Densest packings on the square lattice that avoid given separations

The infinite square lattice consists of the integer points (x, y), with metric R² = x² + y². Each site has an occupation n = 0 or 1. Pairs fall into symmetry classes, and no two particles may form a pair of an excluded class.

class | R² | example | pairs per site
1 | 1 | (0,0) to (1,0) | 2
4 | 5 | (0,0) to (2,1) | 4
5 | 8 | (0,0) to (2,2) | 2
7 | 10 | (0,0) to (3,1) | 4
9 | 16 | (−3,0) to (1,0) | 2

Bound the greatest density θ of this hard-core gas, over all configurations, when the excluded classes are {1, 4}, {1, 4, 5}, {1, 4, 5, 7} or {1, 4, 5, 7, 9}.

An inequality that holds in every state of a small cluster can be averaged over all the cluster's symmetry images. That makes it a linear constraint on θ = ⟨n⟩ in any configuration, periodic or not. Below, a, b, c, … are the values on a cluster's sites, in order, and brackets give the classes of their pairs.

Excluding {1, 4}.
On the pair a (0,0), b (1,0) [excluded], ⟨(1−a)(1−b)⟩ = 1 − 2θ ≥ 0. Hence θ ≤ 1/2.
With particles only where x + y ≡ 0 mod 2 (2-site √2×√2 cell), θ = 1/2 is attained.

Excluding {1, 4, 5}.
On the triangle a (0,0), b (1,0), c (2,2) [all pairs excluded], only one particle fits, so 1 − 3θ ≥ 0. Hence θ ≤ 1/3.
On a (0,−1), b (1,−1), c (−1,0), d (2,0), e (−1,1), f (2,1), g (0,2), k (1,2), add these lines, whose means follow the arrows:
  −(a + b + c + d + e + f + g + k) → −8θ
Over 21 allowed states the least sum is −2, so 1 − 4θ ≥ 0. Hence θ ≤ 1/4.
With particles only where 4x + y ≡ 0, 3 mod 8 (8-site cell), θ = 1/4 is attained.

Excluding {1, 4, 5, 7}.
On a cluster of 24 sites, optimized weights (not listed), checked on all 744 allowed states, give 13 − 75θ ≥ 0. Hence θ ≤ 13/75.
With particles only where 3x + 2y ≡ 0 mod 6 (6-site cell), θ = 1/6, which is 1/150 short.

Excluding {1, 4, 5, 7, 9}.
On a cluster of 24 sites, optimized weights (not listed), checked on all 680 allowed states, give 13 − 76θ ≥ 0. Hence θ ≤ 13/76.
With particles only at (−1,−1), (0,0), (3,0), (−1,1), with periods (5,0), (0,5) (25-site 5×5 cell), θ = 4/25, which is 21/1900 short.

excluded classes | sites in the largest cluster that the bound uses | upper bound | packing's density | gap relative to that density
{1, 4} | 2 | 1/2 | 1/2 | 0
{1, 4, 5} | 8 | 1/4 | 1/4 | 0
{1, 4, 5, 7} | 24 | 13/75 | 1/6 | 4.0%
{1, 4, 5, 7, 9} | 24 | 13/76 | 4/25 | 6.9%